Density-matrix conditions for a nine-site piece of the triangular lattice in the attractive Hubbard model

The sites, with one orbital each, lie on a triangular grid:

   1
 2   3   4   5
       6   7   8
             9

The 14 nearest-neighbour bonds are 1–2–3–4–5, 6–7–8–9, 1–3, 3–6, 4–6, 4–7, 5–7, 5–8 and 7–9. The Hamiltonian is H = −t Σ hᵢⱼ + U Σ nᵢ↑nᵢ↓, where hᵢⱼ = Σσ (c†ᵢσ cⱼσ + h.c.) hops along a bond. Here t = 1 and U = −2, so energies are in units of t.

We bound E₀, the lowest energy of this finite lattice model with eight electrons and any spin, by minimizing ⟨H⟩ under conditions that every two-electron density matrix obeys. The dual solutions are verified in interval arithmetic.

Bounds are rounded outwards (lower ones down, upper ones up). Gaps, gains and their percentages come from the printed numbers.

The one-electron levels are −3.454, −2.195, −1, −0.147, 1 (three times), 1.796 and 2, so eight free electrons close a shell below a gap of 1.147. The best determinant found gives E₀ ≤ −17.4169 and a Lanczos vector of spin 0 over 15,876 determinants gives E₀ ≤ −17.8544, a correlation energy of 0.4375.

Averaged over spin rotations and the symmetry (1↔2), the one- and two-electron density matrices have 1218 distinct entries, which fix ⟨H⟩ and are tied by ⟨Σnᵢ⟩ = 8 and ⟨c†c(Σnᵢ − 8)⟩ = 0. Condition D asks for ⟨A†A⟩ ≥ 0 for every combination A of products cc, which gives blocks of 45 singlet and 36 triplet pairs. Alone, it lets all 28 electron pairs take the ground state of two electrons with the one-body terms divided by 7. That energy is at least −2.1783 for a singlet and −0.8071 for a triplet, so E₀ ≥ 28×(−2.1783) = −60.9924. This puts 4.30 electrons in one orbital.

Q does the same for c†c†, and G for c†c less a constant, with 81 charge and 81 spin operators. T1 and T2 ask for ⟨A†A + AA†⟩ ≥ 0 with A made of ccc or of c†cc, in which three-electron terms cancel. Here their terms lie on at most two sites or on one of the 22 connected triples. Symmetry splits the blocks further.

conditions | largest block | seconds | E₀ ≥ | gap/correlation energy
DQ | 37 | 1.3 | −57.314 | 9019%
DG | 65 | 2.4 | −18.017 | 37%
DQG | 65 | 1.8 | −17.9790 | 28%
DQG + T1 | 96 | 2.3 | −17.9456 | 21%
DQG + T2 terms within a bond | 83 | 2.4 | −17.9767 | 28%
DQG + T2 terms on any two sites | 179 | 3.7 | −17.9279 | 17%
DQG + T1 + T2 | 296 | 15 | −17.8840 | 6.8%

The optima found violate the missing conditions by these lowest eigenvalues, for A with a unit vector of coefficients over distinct products of spin orbitals.

optimum | Q (singlet, triplet) | G (charge, spin) | T1 (spin ½, 3/2) | T2 (spin ½, 3/2)
D | −1.9, −1.9 | −7.3, −13 | −2.3, −2.2 | −13, −13
DQ | imposed | −3.0, −3.0 | −0.49, −0.41 | −3.0, −3.0
DG | −0.017, −0.0030 | imposed | −0.015, −0.0035 | −0.024, −0.013
DQG | imposed | imposed | −0.013, −0.0027 | −0.020, −0.012
DQG + T1 | imposed | imposed | imposed | −0.013, −0.0059

A most violated T2 operator at the DQG optimum has 2%, 66% and 32% of its weight on one, two and three sites. Of the 0.0950 that T1 and T2 gain together, T1 alone brings 35% and T2 within bonds 2%. Taking one block out of DQG lowers its unrounded bound by 39.162 for G's spin block, 0.035 for Q's singlets, 0.020 for G's charge block, 0.011 for D's singlets and 0.002 for D's triplets, and by under 0.001 for Q's triplets. Some of the uncertified optimal moments compare with the symmetry-averaged trial state's as follows.

moment | DQ | DQG | all five | trial state
⟨n₁⟩ | 0.953 | 0.785 | 0.784 | 0.784
⟨n₃⟩ | 0.839 | 0.739 | 0.729 | 0.721
⟨n₄⟩ | 0.845 | 0.737 | 0.728 | 0.722
⟨n₅⟩ | 0.894 | 1.353 | 1.378 | 1.392
⟨n₆⟩ | 0.892 | 1.028 | 1.033 | 1.040
⟨n₁↑n₁↓⟩ | 3.331 | 0.225 | 0.222 | 0.220
⟨n₃↑n₃↓⟩ | 2.914 | 0.195 | 0.175 | 0.168
⟨n₄↑n₄↓⟩ | 2.937 | 0.198 | 0.181 | 0.173
⟨n₅↑n₅↓⟩ | 3.107 | 0.525 | 0.529 | 0.534
⟨n₆↑n₆↓⟩ | 3.105 | 0.338 | 0.332 | 0.331
⟨h₁₂⟩ | 0.019 | 1.459 | 1.465 | 1.474
⟨h₁₃⟩ | 0.109 | 0.994 | 1.000 | 1.003
⟨h₃₄⟩ | 0.158 | 0.678 | 0.682 | 0.677
⟨h₃₆⟩ | 0.135 | 0.915 | 0.918 | 0.919
⟨h₄₅⟩ | 0.159 | 0.892 | 0.891 | 0.883
⟨S₁·S₂⟩ | −0.00009 | −0.146 | −0.149 | −0.152
⟨S₁·S₃⟩ | −0.005 | −0.074 | −0.080 | −0.082
⟨S₃·S₄⟩ | −0.010 | −0.034 | −0.040 | −0.040
⟨S₃·S₆⟩ | −0.007 | −0.060 | −0.065 | −0.067
natural occupation 3 | 1.000 | 1.929 | 1.930 | 1.940
natural occupation 4 | 1.000 | 1.909 | 1.915 | 1.928
natural occupation 5 | 0.944 | 0.067 | 0.070 | 0.063
natural occupation 6 | 0.878 | 0.056 | 0.052 | 0.048

As U varies, the first three rungs give these lower bounds.

U | best determinant | trial spin | E₀ ≤ | DQ | DG | DQG | last gap/correlation energy
−4 | −21.852 | 0 | −23.170 | −113.095 | −23.660 | −23.556 | 29%
1 | −11.740 | 0 | −11.857 | −12.236 | −11.912 | −11.899 | 36%
2 | −9.906 | 0 | −10.375 | −11.431 | −10.605 | −10.553 | 38%
4 | −6.865 | 0 | −8.146 | −10.578 | −8.962 | −8.861 | 56%
8 | −4.598 | 0 | −6.094 | −9.910 | −7.590 | −7.471 | 92%
16 | −3.201 | 0 | −4.696 | −9.444 | −6.835 | −6.589 | 127%